Exactly solvable pieces for the SU(3) Heisenberg model on the bilayer J₁–J₂ square lattice, J = (1/2, 1/3, 1)

SU(3) spins, each with three colours, sit on the infinite bilayer J₁–J₂ square lattice. Its 2D cell has two sites (A1, A2), and A1(1,0) is A1 shifted by (1,0) cells. Each cell's nine bonds form three symmetry classes:
class 1, J₁ = 1/2: A1–A1(1,0), A1–A1(0,1), A2–A2(1,0), A2–A2(0,1) (in a layer, making separate nets)
class 2, J₂ = 1/3: A1–A1(1,1), A1–A1(1,−1), A2–A2(1,1), A2–A2(1,−1) (in a layer, making separate nets)
class 3, J₃ = 1: A1–A2 (rungs, making dimers)
H = Σ J Pᵢⱼ counts each bond once, and Pᵢⱼ swaps two sites' colours. Bound the ground-state energy per site, e.

Decimal bounds are rounded outwards (lower ones down, upper ones up). Gaps and percentages come from the printed numbers.

Let pₖ be the mean of ⟨P⟩ over class k. The classes have 2, 2 and 1/2 bonds per site, so e = p₁ + (2/3)p₂ + (1/2)p₃. An operator inequality on a small piece, averaged over its symmetry copies, constrains p₁, p₂ and p₃ in any state. Minimizing e under such constraints gives a lower bound. A piece's sites are numbered as listed. The sum C of all swaps within a set equals Σ (column − row) over the boxes of its Young diagram, which has at most three rows, and subsets' diagrams combine by the Littlewood–Richardson rule. Diagrams are given by row lengths, in the order of the C terms.

Single bonds allow −1 ≤ p₁, p₂, p₃ ≤ 1, so e ≥ −13/6, with the optimum p = (−1, −1, −1).

Stars.
(a) On the five-arm star {A1, A2, A1(1,0), A1(−1,0), A1(0,1), A1(0,−1)}, P₁₂+P₁₃+P₁₄+P₁₅+P₁₆ = C(1…6) − C(2…6) has minimum −2, at [3,2,1] [3,2] (C = 0, 2) and [4,1,1] [4,1] (C = 3, 5), and next −1, for example at [2³] [2,2,1] (C = −3, −2). Its bonds 1–3, 1–4, 1–5, 1–6 (class 1) and 1–2 (class 3) give 4p₁ + p₃ ≥ −2, which the last optimum's −5 violates.
(b) On the nine-arm star {A1, A2, A1(1,0), A1(−1,0), A1(0,1), A1(0,−1), A1(1,1), A1(1,−1), A1(−1,1), A1(−1,−1)}, P₁₂+P₁₃+P₁₄+P₁₅+P₁₆+P₁₇+P₁₈+P₁₉+P₁,₁₀ = C(1…10) − C(2…10) has minimum −2, at [5,4,1] [5,4] (C = 10, 12), [6,3,1] [6,3] (C = 13, 15), [7,2,1] [7,2] (C = 18, 20) and others, and next −1. Its bonds 1–3, 1–4, 1–5, 1–6 (class 1), 1–7, 1–8, 1–9, 1–10 (class 2) and 1–2 (class 3) give 4p₁ + 4p₂ + p₃ ≥ −2, which the last optimum's −9 violates.
By p₃ ≥ −1, (a) and (b), e = (1/4)p₃ + (1/12)(4p₁ + p₃) + (1/6)(4p₁ + 4p₂ + p₃) ≥ −1/4 − 1/6 − 1/3 = −3/4, now at p = (−1/4, 0, −1).

Simplices.
(c) On the tetrahedron {A1, A1(1,0), A1(0,−1), A1(1,−1)}, P₁₂+P₁₃+P₁₄+P₂₃+P₂₄+P₃₄ = C(1…4) has minimum −2, at [2,1,1], and next 0, at [2,2]. Its bonds 1–2, 1–3, 2–4, 3–4 (class 1) and 1–4, 2–3 (class 2) give 4p₁ + 2p₂ ≥ −2, which the last optimum's −1 satisfies.
They gain nothing, as p = (−1/4, 0, −1) still satisfies the one inequality kept for these pieces.

Complete multipartite pieces.
(d) On the square {A1, A2(1,0), A2, A1(1,0)} (opposite corners first), P₁₃+P₁₄+P₂₃+P₂₄ = C(1…4) − C(3,4) − C(1,2) has minimum −2, at [2,1,1] [2] [1,1] (C = −2, 1, −1) and [2,2] [2] [2] (C = 0, 1, 1), up to swapping like groups of sites, and next 0, for example at [2,1,1] [1,1] [1,1] (C = −2, −1, −1). Its bonds 1–4, 2–3 (class 1) and 1–3, 2–4 (class 3) give 2p₁ + 2p₃ ≥ −2, which the last optimum's −5/2 violates.
By (b) and (d), e = (1/6)(4p₁ + 4p₂ + p₃) + (1/6)(2p₁ + 2p₃) ≥ −1/3 − 1/3 = −2/3, now at p = (−1/3, 0, −2/3).

Pieces with weighted inner bonds gain nothing, as p = (−1/3, 0, −2/3) still satisfies all 72 inequalities kept for these pieces, which aren't listed here.

Trial states give upper bounds.
A group of n sites, antisymmetrized in n colours, has P = −1 inside. Between groups of n and m sites with s colours in common, ⟨P⟩ = s/(nm).
Colour {A1, A2} with 1,2, {A1(0,1), A2(0,1)} with 1,3, {A1(1,0), A2(1,0)} with 1,2 and {A1(1,1), A2(1,1)} with 2,3, and repeat by (2,0) and (0,2). Then p₁ = (12 × 1/4 + 4 × 1/2)/16 = 5/16, p₂ = 1/4 and p₃ = −1, so e ≤ −1/48 < −0.0208.
Random colours have e = 13/18, and the trial state gains 107/144 on that.

Each row keeps the pieces above it, except in the last column. Gaps run from the exact fractions above to the −1/48 of the trial state, relative to that gain.
pieces added | inequalities kept for these pieces (the strongest for each left side) | e ≥ | gap | e ≥ from these and single bonds
single bonds | 6 | −2.1667 | 289% | −2.1667
stars | 19 | −0.7500 | 98% | −0.7500
simplices | 1 | −0.7500 | 98% | −1.1667
complete multipartite pieces | 7 | −0.6667 | 87% | −0.8889
pieces with weighted inner bonds | 72 | −0.6667 | 87% | −0.9400
The last column also rests on:
  2p₂ + 2p₃ ≥ −2, from equal weights on the square {A1, A2(1,1), A2, A1(1,1)} (opposite corners first)
  5p₁ + 4p₂ ≥ −3, from equal weights on the complete multipartite graph of 1 + 1 + 4 sites {A1, A1(1,0), A1(0,1), A1(0,−1), A1(1,1), A1(1,−1)}
  3p₁ + 4p₂ + p₃ ≥ −4, from weights 2 (3–4, 3–5) and 1 (1–2, 1–3, 1–4, 1–5) on the 5-site piece {A1, A2, A1(0,1), A1(1,0), A1(−1,0)}
  10p₁ + 5p₂ + 3p₃ ≥ −6, from weights 3 (1–2, 1–3, 1–4, 1–5) and 2 (3–4, 3–5, 4–5) on the 5-site piece {A1, A2, A1(1,0), A1(0,1), A1(1,1)}
  for simplices, e = (1/6)p₂ + (1/2)p₃ + (1/4)(4p₁ + 2p₂) ≥ −1/6 − 1/2 − 1/2 = −7/6
  for complete multipartite pieces, e = (19/108)(2p₁ + 2p₃) + (2/27)(2p₂ + 2p₃) + (7/54)(5p₁ + 4p₂) ≥ −19/54 − 4/27 − 7/18 = −8/9
  for pieces with weighted inner bonds, e = (29/150)p₃ + (1/15)(3p₁ + 4p₂ + p₃) + (2/25)(10p₁ + 5p₂ + 3p₃) ≥ −29/150 − 4/15 − 12/25 = −47/50
Of the inequalities kept in all rows together, 91 aren't printed above, as no bound in the table needs them.

So −0.6667 ≤ e ≤ −0.0208. The trial state leaves slack 13/4 in (b) and 5/8 in (d). Multiplied by 1/6 and 1/6, that is 84% and 16% of the gap of 31/48. With e ≤ −1/48, single bonds and the lettered inequalities force p₁ ≥ −0.706; p₂ ≤ 0.969.

Varying J₁ alone also uses:
  4p₁ ≥ −2, from equal weights on the four-arm star {A1, A1(1,0), A1(−1,0), A1(0,1), A1(0,−1)}
  4p₂ + p₃ ≥ −2, from equal weights on the five-arm star {A1, A2, A1(1,1), A1(1,−1), A1(−1,1), A1(−1,−1)}
  2p₂ + 2p₃ ≥ −2, as above
The bound is then a broken line:
J₁ | optimal p | e ≥
0 to 1/9 | (0, −1/3, −2/3) | −5/9
1/9 to 1/2 | (−1/7, −1/7, −6/7) | −11/21 − (2/7)J₁
1/2 to 1 | (−1/3, 0, −2/3) | −1/3 − (2/3)J₁
1 to 2 | (−1/2, 0, 0) | −J₁